Going beyond T2′ by ruling out fractions of an electron

Example 1: Ti(CO)₂⁺ with its Ti–C4 bond stretched to 4.45 Å (doublet), in the valence orbitals of 6-31G

Ti(CO)₂⁺, bent to 120°, with its Ti–C4 bond stretched from 1.97 to 4.45 Å. Its nuclei are fixed at these points, in Å:
Ti 1.053 0.652 0
C2 −0.012 2.309 0
O3 −0.634 3.277 0
C4 −0.986 −3.303 0
O5 −1.513 −4.325 0
We keep 23 electrons in 22 localized ROHF/6-31G valence orbitals of the doublet, freeze 26 core electrons and leave out everything beyond the span of the intrinsic atomic orbitals (built on a minimal ANO-RCC basis, with no 4p shell on Ti). They are 11 filled, 1 half filled and 10 empty valence.

H is the Hamiltonian in these orbitals, defined by its integrals rounded to doubles, and E₀ is its lowest doublet energy, in this finite basis and not the continuum. Energies are in millihartree, measured from the Hartree–Fock energy, rounded to −1073.37755 hartree. Hartree–Fock means the solution that our iterations reach, which need not be the lowest. Bounds are proved, rounding errors included, and other numbers are only computed. The bounds are rounded outwards, and the windows between them come from the printed numbers, as do percentages. A solve can stop short of its optimum, usually by under 0.1 millihartree, so two solves of the same program can differ slightly.

A lower bound L comes from a semidefinite program that writes H − L as a sum of squares, plus terms that vanish at this electron number and spin. The P, Q and G conditions supply the squares O†O in which O is a sum of terms a_p a_q (P), of terms a†_p a†_q (Q), or of terms a†_p a_q and a constant (G). The T2′ condition supplies (C + u)†(C + u) + (C + v)(C + v)†, whose three-body parts cancel. Here C is a sum of cubic terms a†_p a_q a_r, and u and v are sums of single annihilators. We take the state with S_z = S, and use the terms of T2′ that change S_z by ½. The dual program minimizes the energy over one- and two-electron density matrices that give the vanishing terms a zero mean and no allowed square a negative one. No real state need have these relaxed density matrices.

An upper bound comes from a trial state, for which we try two or more choices of orbitals and starting point, suggested by a rough solve with T2′, and keep the most promising. Apart from the bound, we compute the state's second-order perturbation correction, from a random sample of its terms if there are too many to sum. After the rough solve, each solve starts near the trial state's density matrices or from an earlier solution, so a relaxed value that hardly affects the lower bound can stay too close to the trial state's.

A selected-CI trial state of about 1 million determinants in localized orbitals gives E₀ ≤ −289.3, and second-order perturbation theory would lower its energy by 0.47. P, Q and G give E₀ ≥ −392.0, so the window between the bounds is 102.7 wide. Adding T2′ gives E₀ ≥ −309.9, a window of 20.6. The rest of T2′, and the T1 condition, whose C is a sum of terms a_p a_q a_r, would together add 1.9.

To see what the relaxed density matrices of T2′ still get wrong, we recombine the orbitals into orthonormal ones that each lie on one atom. An arrow gives the neighbour that a hybrid points to.
number | orbital | occupation in the trial state | relaxed
1 | sd(Ti→C2) | 0.41 | 0.41
2 | sp(C2→Ti) | 1.59 | 1.60
3 | d(Ti) | 1.45 | 0.81
4 | p(C2) | 0.86 | 0.83
5 | sp(C2→O3) | 0.75 | 0.74
6 | sp(O3→C2) | 1.26 | 1.26
7 | p(O3) | 1.55 | 1.45
8 | pz(C2) | 0.70 | 0.76
9 | pz(O3) | 1.31 | 1.38
10 | sp(O3) | 1.99 | 1.99
11 | sp(C4) | 1.97 | 1.96
12 | sp(C4→O5) | 0.73 | 0.73
13 | sp(O5→C4) | 1.28 | 1.28
14 | p(C4) | 0.60 | 0.60
15 | p(O5) | 1.42 | 1.42
16 | pz(C4) | 0.60 | 0.60
17 | pz(O5) | 1.42 | 1.42
18 | sp(O5) | 2.00 | 1.99
19 | dz²(Ti) | 0.94 | 0.37
20 | sd(Ti) | 0.05 | 0.29
21 | d′(Ti) | 0.06 | 0.40
22 | d′′(Ti) | 0.09 | 0.72

The number N_A of electrons in any set A of these orbitals has integer eigenvalues, so (N_A − k)(N_A − k − 1) ≥ 0 for every integer k. If N_A has the mean k + f, with 0 ≤ f < 1, this says that its variance is at least f(1 − f). That is a condition on the two-electron density matrix, but P, Q, G and T2′ don't always imply it. Where it fails, we let X be the sum of the most violated of these operators, and bound H − μX, which lies below H for μ ≥ 0. The bound is concave in μ, and its slope is minus the relaxed mean of X. So the first slope limits the gain, and the best μ is where that mean changes sign. We round the largest possible gains up.

Each of up to four rounds tests one or more sets that hold all the orbitals of an atom or a fragment. Later rounds skip those that were far from violated, but always keep the tightest. Each round also runs a local search over all sets from 300 random starts, but we list and use the set that this finds only if it is violated by at least 0.01, and by 15% more than the others. We start at the μ whose largest possible gain is about 45% of the distance from the bound to the trial energy with its second-order correction, and choose up to five more from the results so far and the distance that is left.

Round 1.
set | mean and variance in the trial state | relaxed | relaxed variance − f(1 − f)
A1 = {11–18}, on C4 and O5 | 9.995, 0.005 | 9.997, 0.006 | 0.006 − 0.997·0.003 = 0.003
A2 = {1, 3, 19–22}, on Ti | 2.999, 0.437 | 3.000, 0.374 | 0.374 − 0.000·1.000 = 0.374
A3 = {2, 4, 5, 8}, on C2 | 3.904, 1.048 | 3.925, 0.984 | 0.984 − 0.925·0.075 = 0.915
A4 = {6, 7, 9, 10}, on O3 | 6.101, 0.747 | 6.078, 0.720 | 0.720 − 0.078·0.922 = 0.648
A5 = {11, 12, 14, 16}, on C4 | 3.885, 0.754 | 3.889, 0.745 | 0.745 − 0.889·0.111 = 0.646
A6 = {1, 2, 4–10}, found by a search | 10.411, 0.278 | 10.415, 0.180 | 0.180 − 0.415·0.585 = −0.063
Take X = (N_A6 − 10)(N_A6 − 11), whose relaxed mean is −0.063.
μ | largest possible gain | E₀ ≥ | gain | relaxed mean of N_A6 | of X
140 | 8.9 | −566.3 | −256.4 | 13.34 | 8.262
110 | 7.0 | −373.2 | −63.3 | 12.32 | 4.438
94 | 6.0 | −327.3 | −17.4 | 11.09 | 1.589
80 | 5.1 | −312.6 | −2.7 | 10.65 | 0.579
68 | 4.3 | −309.0 | 0.9 | 10.46 | 0.121
50 | 3.2 | −308.1 | 1.8 | 10.42 | 0.006
We keep μ = 50, which leaves a window of 18.8.

Round 2, keeping what we have subtracted so far.
set | mean and variance in the trial state | relaxed | relaxed variance − f(1 − f)
A1 | 9.995, 0.005 | 9.995, 0.009 | 0.009 − 0.995·0.005 = 0.004
Too little violation is left in these sets to be worth another round.

So the best try gives E₀ ≥ −308.1, and these inequalities have closed 8.7% of the window that T2′ left. Using T1 and the rest of T2′ instead does better, and gives −308.0 ≤ E₀ ≤ −289.3. We haven't combined the two.

Example 2: Cr(CH₃)₂⁺ with its Cr–C2 and Cr–C6 bonds stretched to 3.65 Å (quartet), in the valence orbitals of 6-31G

The definitions and methods carry over from above, with every symbol now referring to this example.

Cr(CH₃)₂⁺, linear at the metal, with its Cr–C2 and Cr–C6 bonds stretched from 1.99 to 3.65 Å. Its nuclei are fixed at these points, in Å:
Cr 0 0 0
C2 0 3.65 0
H3 0 4.026 1.034
H4 0.895 4.026 −0.517
H5 −0.895 4.026 −0.517
C6 0 −3.65 0
H7 0 −4.026 1.034
H8 −0.895 −4.026 −0.517
H9 0.895 −4.026 −0.517
We keep 19 electrons in 20 localized ROHF/6-31G valence orbitals of the quartet, freeze 22 core electrons and leave out everything beyond the span of the intrinsic atomic orbitals (built on a minimal ANO-RCC basis, with no 4p shell on Cr). They are 8 filled, 3 half filled and 9 empty valence.

H is the Hamiltonian in these orbitals, defined by its integrals rounded to doubles, and E₀ is its lowest quartet energy, in this finite basis and not the continuum. Energies are in millihartree, measured from the Hartree–Fock energy, rounded to −1121.82827 hartree.

A selected-CI trial state of about 1 million determinants in localized orbitals gives E₀ ≤ −321.8, and second-order perturbation theory would lower its energy by 0.24. P, Q and G give E₀ ≥ −401.6, so the window between the bounds is 79.8 wide. Adding T2′ gives E₀ ≥ −349.5, a window of 27.7. The rest of T2′, and the T1 condition, whose C is a sum of terms a_p a_q a_r, would together add 14.8.

To see what the relaxed density matrices of T2′ still get wrong, we recombine the orbitals into orthonormal ones that each lie on one atom.
number | orbital | occupation in the trial state | relaxed
1 | dxz(Cr) | 1.00 | 0.91
2 | s(Cr) | 0.98 | 0.64
3 | py(C2) | 0.94 | 0.95
4 | py(C6) | 0.94 | 0.95
5 | sp(C2→H3) | 1.15 | 1.15
6 | s(H3) | 0.85 | 0.86
7 | sp(C2→H4) | 1.15 | 1.15
8 | s(H4) | 0.85 | 0.86
9 | sp(C2→H5) | 1.15 | 1.15
10 | s(H5) | 0.85 | 0.86
11 | sp(C6→H7) | 1.15 | 1.15
12 | s(H7) | 0.85 | 0.86
13 | sp(C6→H8) | 1.15 | 1.15
14 | s(H8) | 0.85 | 0.86
15 | sp(C6→H9) | 1.15 | 1.15
16 | s(H9) | 0.85 | 0.86
17 | dxy(Cr) | 1.00 | 0.91
18 | dyz(Cr) | 1.00 | 0.91
19 | d(Cr) | 0.11 | 0.84
20 | d′(Cr) | 1.00 | 0.86

Round 1.
set | mean and variance in the trial state | relaxed | relaxed variance − f(1 − f)
A1 = {1, 2, 17–20}, on Cr | 5.093, 0.131 | 5.084, 0.161 | 0.161 − 0.084·0.916 = 0.084
A2 = {3, 5–10}, on C2, H3, H4 and H5 | 6.954, 0.070 | 6.958, 0.072 | 0.072 − 0.958·0.042 = 0.032
A3 = {4, 11–16}, on C6, H7, H8 and H9 | 6.954, 0.070 | 6.958, 0.072 | 0.072 − 0.958·0.042 = 0.032
A4 = {3, 5, 7, 9}, on C2 | 4.389, 1.107 | 4.386, 1.099 | 1.099 − 0.386·0.614 = 0.862
A5 = {4, 11, 13, 15}, on C6 | 4.389, 1.107 | 4.386, 1.099 | 1.099 − 0.386·0.614 = 0.862
A6 = {1, 17–20}, found by a search | 4.114, 0.102 | 4.442, 0.047 | 0.047 − 0.442·0.558 = −0.200
Take X = (N_A6 − 4)(N_A6 − 5), whose relaxed mean is −0.200.
μ | largest possible gain | E₀ ≥ | gain | relaxed mean of N_A6 | of X
62 | 12.4 | −338.0 | 11.5 | 4.40 | −0.162
120 | 24.0 | −331.4 | 18.1 | 4.23 | −0.019
150 | 30.0 | −337.7 | 11.8 | 3.61 | 0.899
140 | 28.0 | −332.9 | 16.6 | 4.03 | 0.237
We keep μ = 120, which leaves a window of 9.6.

Round 2, keeping what we have subtracted so far.
set | mean and variance in the trial state | relaxed | relaxed variance − f(1 − f)
A1 | 5.093, 0.131 | 5.086, 0.121 | 0.121 − 0.086·0.914 = 0.042
A2 | 6.954, 0.070 | 6.957, 0.064 | 0.064 − 0.957·0.043 = 0.023
A3 | 6.954, 0.070 | 6.957, 0.065 | 0.065 − 0.957·0.043 = 0.024
A7 = {1, 17, 18, 20}, found by a search | 4.000, 0.000 | 3.570, 0.105 | 0.105 − 0.570·0.430 = −0.140
Take X = (N_A7 − 3)(N_A7 − 4), whose relaxed mean is −0.140.
μ | largest possible gain | E₀ ≥ | gain | relaxed mean of N_A7 | of X
30 | 4.2 | −332.1 | −0.7 | 3.67 | 0.336
20 | 2.8 | −329.9 | 1.5 | 3.64 | 0.083
14 | 2.0 | −329.9 | 1.5 | 3.61 | −0.053
17 | 2.4 | −329.9 | 1.5 | 3.61 | −0.005
We keep μ = 17, which leaves a window of 8.1.

Round 3, keeping what we have subtracted so far.
set | mean and variance in the trial state | relaxed | relaxed variance − f(1 − f)
A1 | 5.093, 0.131 | 5.088, 0.119 | 0.119 − 0.088·0.912 = 0.039
A2 | 6.954, 0.070 | 6.956, 0.065 | 0.065 − 0.956·0.044 = 0.023
A3 | 6.954, 0.070 | 6.956, 0.063 | 0.063 − 0.956·0.044 = 0.021
A8 = {1, 17–19}, found by a search | 3.114, 0.102 | 3.414, 0.102 | 0.102 − 0.414·0.586 = −0.141
Take X = (N_A8 − 3)(N_A8 − 4), whose relaxed mean is −0.141.
μ | largest possible gain | E₀ ≥ | gain | relaxed mean of N_A8 | of X
25 | 3.6 | −330.9 | −1.0 | 3.27 | 0.383
16 | 2.3 | −328.8 | 1.1 | 3.31 | 0.115
11 | 1.6 | −328.6 | 1.3 | 3.36 | −0.039
We keep μ = 11, which leaves a window of 6.8.

Round 4, keeping what we have subtracted so far.
set | mean and variance in the trial state | relaxed | relaxed variance − f(1 − f)
A1 | 5.093, 0.131 | 5.091, 0.122 | 0.122 − 0.091·0.909 = 0.039
A2 | 6.954, 0.070 | 6.954, 0.065 | 0.065 − 0.954·0.046 = 0.021
A3 | 6.954, 0.070 | 6.954, 0.067 | 0.067 − 0.954·0.046 = 0.023
A9 = {17–19}, found by a search | 2.114, 0.102 | 2.442, 0.151 | 0.151 − 0.442·0.558 = −0.096
Take X = (N_A9 − 2)(N_A9 − 3), whose relaxed mean is −0.096.
μ | largest possible gain | E₀ ≥ | gain | relaxed mean of N_A9 | of X
31 | 3.0 | −336.2 | −7.6 | 2.26 | 0.892
20 | 2.0 | −329.9 | −1.3 | 2.36 | 0.335
13 | 1.3 | −328.4 | 0.2 | 2.39 | 0.121
8.3 | 0.8 | −328.1 | 0.5 | 2.41 | 0.000
We keep μ = 8.3, which leaves a window of 6.3.

So the best try gives −328.1 ≤ E₀ ≤ −321.8, and these inequalities have closed 77% of the window that T2′ left.

Example 3: the radical cation of triacetylene with its C3–C4 bond stretched to 2.60 Å, in STO-3G

The definitions and methods carry over from above, with every symbol now referring to this example.

C₆H₂⁺, the radical cation of triacetylene (SMILES C#CC#CC#C, with its heavy atoms numbered from the left), with its C3–C4 bond stretched from 1.24 to 2.60 Å. Its nuclei are fixed at these points, in Å:
C1 0 0 3.851
C2 0 0 2.627
C3 0 0 1.3
C4 0 0 −1.3
C5 0 0 −2.627
C6 0 0 −3.851
H7 0 0 4.91
H8 0 0 −4.91
We keep 25 electrons in 26 localized ROHF/STO-3G orbitals of the doublet, and freeze 12 core electrons. They are 12 filled, 1 half filled and 13 empty valence.

H is the Hamiltonian in these orbitals, defined by its integrals rounded to doubles, and E₀ is its lowest doublet energy, in this finite basis and not the continuum. Energies are in millihartree, measured from the Hartree–Fock energy, rounded to −224.41628 hartree.

A selected-CI trial state of about 1 million determinants in natural orbitals gives E₀ ≤ −780.7, and second-order perturbation theory would lower its energy by 24.2. P, Q and G give E₀ ≥ −1107.3, so the window between the bounds is 326.6 wide. Adding T2′ gives E₀ ≥ −894.2, a window of 113.5. The rest of T2′, and the T1 condition, whose C is a sum of terms a_p a_q a_r, would together add 3.9.

To see what the relaxed density matrices of T2′ still get wrong, we recombine the orbitals into orthonormal ones that each lie on one atom.
number | orbital | occupation in the trial state | relaxed
1 | sp(C1→C2) | 1.00 | 1.00
2 | sp(C2→C1) | 0.99 | 0.99
3 | px(C1) | 0.66 | 0.85
4 | px(C2) | 1.01 | 0.99
5 | py(C1) | 1.02 | 0.84
6 | py(C2) | 1.01 | 0.99
7 | py(C3) | 0.97 | 0.61
8 | sp(C1→H7) | 1.19 | 1.18
9 | s(H7) | 0.82 | 0.82
10 | sp(C2→C3) | 1.03 | 1.05
11 | sp(C3→C2) | 1.03 | 1.03
12 | sp(C3→C4) | 1.43 | 1.52
13 | sp(C4→C3) | 1.43 | 1.52
14 | px(C3) | 0.35 | 0.61
15 | px(C4) | 0.35 | 0.61
16 | sp(C4→C5) | 1.03 | 1.03
17 | sp(C5→C4) | 1.03 | 1.05
18 | py(C4) | 0.97 | 0.61
19 | py(C5) | 1.01 | 0.99
20 | py(C6) | 1.02 | 0.84
21 | sp(C5→C6) | 0.99 | 0.99
22 | sp(C6→C5) | 1.00 | 1.00
23 | px(C5) | 1.01 | 0.99
24 | px(C6) | 0.66 | 0.85
25 | sp(C6→H8) | 1.19 | 1.18
26 | s(H8) | 0.82 | 0.82

Round 1.
set | mean and variance in the trial state | relaxed | relaxed variance − f(1 − f)
A1 = {1–12, 14}, on C1, C2, C3 and H7 | 12.500, 0.256 | 12.500, 0.037 | 0.037 − 0.500·0.500 = −0.213
A2 = {1, 3, 5, 8}, on C1 | 3.876, 1.218 | 3.877, 1.084 | 1.084 − 0.877·0.123 = 0.976
A3 = {2, 4, 6, 10}, on C2 | 4.039, 1.366 | 4.025, 1.245 | 1.245 − 0.025·0.975 = 1.221
A4 = {7, 11, 12, 14}, on C3 | 3.768, 0.838 | 3.780, 0.638 | 0.638 − 0.780·0.220 = 0.466
A5 = {13, 15, 16, 18}, on C4 | 3.768, 0.838 | 3.780, 0.638 | 0.638 − 0.780·0.220 = 0.466
Take X = (N_A1 − 12)(N_A1 − 13), whose relaxed mean is −0.213.
μ | largest possible gain | E₀ ≥ | gain | relaxed mean of N_A1 | of X
190 | 40.5 | −861.1 | 33.1 | 12.50 | −0.095
The next solve, at μ = 380, doesn't converge, so we try no other μ.
We keep μ = 190, which leaves a window of 80.4.

Round 2 still finds a violation, but its first solve doesn't converge, so we stop.

So the best try gives −861.1 ≤ E₀ ≤ −780.7, and these inequalities have closed 29% of the window that T2′ left.

Example 4: H₁₀⁻ as a straight chain with spacings 1.50 and 2.25 Å in turn (doublet), in 6-31G

The definitions and methods carry over from above, with every symbol now referring to this example.

H₁₀⁻, as a straight chain with spacings 1.50 and 2.25 Å in turn. Its nuclei are fixed at these points, in Å:
H1 0 0 −8.25
H2 0 0 −6.75
H3 0 0 −4.5
H4 0 0 −3
H5 0 0 −0.75
H6 0 0 0.75
H7 0 0 3
H8 0 0 4.5
H9 0 0 6.75
H10 0 0 8.25
We keep all 11 electrons in 20 localized ROHF/6-31G orbitals of the doublet. They are 5 filled, 1 half filled, 4 empty valence and 10 outer.

H is the Hamiltonian in these orbitals, defined by its integrals rounded to doubles, and E₀ is its lowest doublet energy, in this finite basis and not the continuum. Energies are in millihartree, measured from the Hartree–Fock energy, rounded to −5.01596 hartree.

A selected-CI trial state of about 1 million determinants in localized orbitals gives E₀ ≤ −238.4, and second-order perturbation theory would lower its energy by 0.09. P, Q and G give E₀ ≥ −278.9, so the window between the bounds is 40.5 wide. Adding T2′ gives E₀ ≥ −251.8, a window of 13.4. The rest of T2′, and the T1 condition, whose C is a sum of terms a_p a_q a_r, would together add 10.1.

To see what the relaxed density matrices of T2′ still get wrong, we recombine the orbitals into orthonormal ones that each lie on one atom. Outer orbitals lie beyond the valence shells.
number | orbital | occupation in the trial state | relaxed
1 | s(H1) | 1.07 | 1.10
2 | s(H2) | 1.01 | 1.06
3 | s(H3) | 1.15 | 1.12
4 | s(H4) | 1.09 | 1.09
5 | s(H5) | 1.16 | 1.10
6 | s(H6) | 1.16 | 1.10
7 | s(H7) | 1.09 | 1.09
8 | s(H8) | 1.15 | 1.12
9 | s(H9) | 1.01 | 1.06
10 | s(H10) | 1.07 | 1.10
11 | outer(H1) | 0.00 | 0.01
12 | outer(H2) | 0.00 | 0.01
13 | outer(H3) | 0.00 | 0.01
14 | outer(H4) | 0.00 | 0.01
15 | outer(H5) | 0.01 | 0.01
16 | outer(H6) | 0.01 | 0.01
17 | outer(H7) | 0.00 | 0.01
18 | outer(H8) | 0.00 | 0.01
19 | outer(H9) | 0.00 | 0.01
20 | outer(H10) | 0.00 | 0.01

Round 1.
set | mean and variance in the trial state | relaxed | relaxed variance − f(1 − f)
A1 = {1, 11}, on H1 | 1.074, 0.235 | 1.104, 0.234 | 0.234 − 0.104·0.896 = 0.141
A2 = {2, 12}, on H2 | 1.010, 0.251 | 1.063, 0.268 | 0.268 − 0.063·0.937 = 0.209
A3 = {3, 13}, on H3 | 1.156, 0.282 | 1.130, 0.277 | 0.277 − 0.130·0.870 = 0.164
A4 = {4, 14}, on H4 | 1.090, 0.304 | 1.100, 0.272 | 0.272 − 0.100·0.900 = 0.182
A5 = {5, 15}, on H5 | 1.170, 0.313 | 1.102, 0.272 | 0.272 − 0.102·0.898 = 0.180
A6 = {6, 16}, on H6 | 1.170, 0.313 | 1.102, 0.272 | 0.272 − 0.102·0.898 = 0.180
A7 = {7, 17}, on H7 | 1.090, 0.304 | 1.100, 0.272 | 0.272 − 0.100·0.900 = 0.182
A8 = {8, 18}, on H8 | 1.156, 0.282 | 1.130, 0.277 | 0.277 − 0.130·0.870 = 0.164
A9 = {7–10, 17–20}, found by a search | 4.330, 0.233 | 4.398, 0.114 | 0.114 − 0.398·0.602 = −0.126
Take X = (N_A9 − 4)(N_A9 − 5), whose relaxed mean is −0.126.
μ | largest possible gain | E₀ ≥ | gain | relaxed mean of N_A9 | of X
48 | 6.1 | −247.6 | 4.2 | 4.36 | −0.059
96 | 12.1 | −246.3 | 5.5 | 4.32 | 0.006
72 | 9.1 | −246.6 | 5.2 | 4.34 | −0.024
We keep μ = 96, which leaves a window of 7.9.

Round 2, keeping what we have subtracted so far.
set | mean and variance in the trial state | relaxed | relaxed variance − f(1 − f)
A1 | 1.074, 0.235 | 1.104, 0.238 | 0.238 − 0.104·0.896 = 0.145
A2 | 1.010, 0.251 | 1.054, 0.264 | 0.264 − 0.054·0.946 = 0.213
A3 | 1.156, 0.282 | 1.136, 0.277 | 0.277 − 0.136·0.864 = 0.159
A4 | 1.090, 0.304 | 1.090, 0.279 | 0.279 − 0.090·0.910 = 0.197
A5 | 1.170, 0.313 | 1.139, 0.285 | 0.285 − 0.139·0.861 = 0.165
A6 | 1.170, 0.313 | 1.154, 0.301 | 0.301 − 0.154·0.846 = 0.171
A7 | 1.090, 0.304 | 1.091, 0.296 | 0.296 − 0.091·0.909 = 0.213
A8 | 1.156, 0.282 | 1.131, 0.268 | 0.268 − 0.131·0.869 = 0.154
A10 = {1–4, 11–14}, found by a search | 4.330, 0.233 | 4.384, 0.157 | 0.157 − 0.384·0.616 = −0.080
Take X = (N_A10 − 4)(N_A10 − 5), whose relaxed mean is −0.080.
μ | largest possible gain | E₀ ≥ | gain | relaxed mean of N_A10 | of X
44 | 3.6 | −244.4 | 1.9 | 4.36 | −0.014
59 | 4.8 | −244.2 | 2.1 | 4.35 | 0.001
We keep μ = 59, which leaves a window of 5.8.

Round 3, keeping what we have subtracted so far.
set | mean and variance in the trial state | relaxed | relaxed variance − f(1 − f)
A1 | 1.074, 0.235 | 1.089, 0.237 | 0.237 − 0.089·0.911 = 0.156
A2 | 1.010, 0.251 | 1.031, 0.255 | 0.255 − 0.031·0.969 = 0.225
A3 | 1.156, 0.282 | 1.140, 0.275 | 0.275 − 0.140·0.860 = 0.155
A4 | 1.090, 0.304 | 1.094, 0.294 | 0.294 − 0.094·0.906 = 0.209
A5 | 1.170, 0.313 | 1.151, 0.298 | 0.298 − 0.151·0.849 = 0.170
A6 | 1.170, 0.313 | 1.156, 0.303 | 0.303 − 0.156·0.844 = 0.171
A7 | 1.090, 0.304 | 1.094, 0.299 | 0.299 − 0.094·0.906 = 0.214
A8 | 1.156, 0.282 | 1.138, 0.271 | 0.271 − 0.138·0.862 = 0.152
A11 = {1, 2, 9–12, 19, 20}, found by a search | 4.168, 0.155 | 4.227, 0.145 | 0.145 − 0.227·0.773 = −0.030
Take X = (N_A11 − 4)(N_A11 − 5), whose relaxed mean is −0.030.
μ | largest possible gain | E₀ ≥ | gain | relaxed mean of N_A11 | of X
83 | 2.5 | −244.9 | −0.7 | 4.20 | 0.048
42 | 1.3 | −244.0 | 0.2 | 4.20 | 0.011
17 | 0.6 | −243.9 | 0.3 | 4.21 | −0.007
We keep μ = 17, which leaves a window of 5.5.

Round 4, keeping what we have subtracted so far.
set | mean and variance in the trial state | relaxed | relaxed variance − f(1 − f)
A1 | 1.074, 0.235 | 1.084, 0.236 | 0.236 − 0.084·0.916 = 0.159
A2 | 1.010, 0.251 | 1.024, 0.255 | 0.255 − 0.024·0.976 = 0.232
A3 | 1.156, 0.282 | 1.147, 0.278 | 0.278 − 0.147·0.853 = 0.153
A4 | 1.090, 0.304 | 1.095, 0.297 | 0.297 − 0.095·0.905 = 0.211
A5 | 1.170, 0.313 | 1.156, 0.302 | 0.302 − 0.156·0.844 = 0.170
A6 | 1.170, 0.313 | 1.159, 0.305 | 0.305 − 0.159·0.841 = 0.171
A7 | 1.090, 0.304 | 1.093, 0.300 | 0.300 − 0.093·0.907 = 0.216
A8 | 1.156, 0.282 | 1.143, 0.275 | 0.275 − 0.143·0.857 = 0.152
Too little violation is left in these sets to be worth another round.

So the best try gives E₀ ≥ −243.9, and these inequalities have closed 59% of the window that T2′ left. Using T1 and the rest of T2′ instead does better, and gives −241.7 ≤ E₀ ≤ −238.4. We haven't combined the two.

Example 5: BeP⁻ at 4.50 Å (triplet), in 6-31G

The definitions and methods carry over from above, with every symbol now referring to this example.

BeP⁻, with its nuclei 4.50 Å apart along z. We keep 8 electrons in 16 localized ROHF/6-31G orbitals of the triplet, and freeze 12 core electrons. They are 3 filled, 2 half filled, 3 empty valence and 8 outer.

H is the Hamiltonian in these orbitals, defined by its integrals rounded to doubles, and E₀ is its lowest triplet energy, in this finite basis and not the continuum. Energies are in millihartree, measured from the Hartree–Fock energy, rounded to −355.22510 hartree.

A selected-CI trial state of about 20,000 determinants in localized orbitals gives E₀ ≤ −80.1, and second-order perturbation theory would lower its energy by 0.02. P, Q and G give E₀ ≥ −103.1, so the window between the bounds is 23.0 wide. Adding T2′ gives E₀ ≥ −82.9, a window of 2.8. The rest of T2′, and the T1 condition, whose C is a sum of terms a_p a_q a_r, would together add 0.7.

To see what the relaxed density matrices of T2′ still get wrong, we recombine the orbitals into orthonormal ones that each lie on one atom. Outer orbitals lie beyond the valence shells.
number | orbital | occupation in the trial state | relaxed
1 | s(Be) | 1.81 | 1.77
2 | s(P) | 1.98 | 1.98
3 | px(P) | 0.99 | 1.07
4 | pz(P) | 1.94 | 1.67
5 | py(P) | 1.00 | 1.07
6 | py(Be) | 0.07 | 0.13
7 | px(Be) | 0.07 | 0.12
8 | pz(Be) | 0.08 | 0.12
9–12 | outer(Be) | 0.01 | 0.01
13–16 | outer(P) | 0.05 | 0.05

Round 1.
set | mean and variance in the trial state | relaxed | relaxed variance − f(1 − f)
A1 = {1, 6–12}, on Be | 2.041, 0.043 | 2.156, 0.049 | 0.049 − 0.156·0.844 = −0.083
Take X = (N_A1 − 2)(N_A1 − 3), whose relaxed mean is −0.083.
μ | largest possible gain | E₀ ≥ | gain | relaxed mean of N_A1 | of X
14 | 1.2 | −81.9 | 1.0 | 2.11 | −0.049
28 | 2.4 | −81.4 | 1.5 | 2.09 | −0.028
47 | 4.0 | −81.1 | 1.8 | 2.07 | −0.008
57 | 4.8 | −81.0 | 1.9 | 2.06 | −0.003
65 | 5.4 | −80.9 | 2.0 | 2.06 | 0.003
We keep μ = 65, which leaves a window of 0.8.

Round 2, keeping what we have subtracted so far.
set | mean and variance in the trial state | relaxed | relaxed variance − f(1 − f)
A1 | 2.041, 0.043 | 2.056, 0.056 | 0.056 − 0.056·0.944 = 0.003
Too little violation is left in these sets to be worth another round.

So the best try gives −80.9 ≤ E₀ ≤ −80.1, and these inequalities have closed 71% of the window that T2′ left.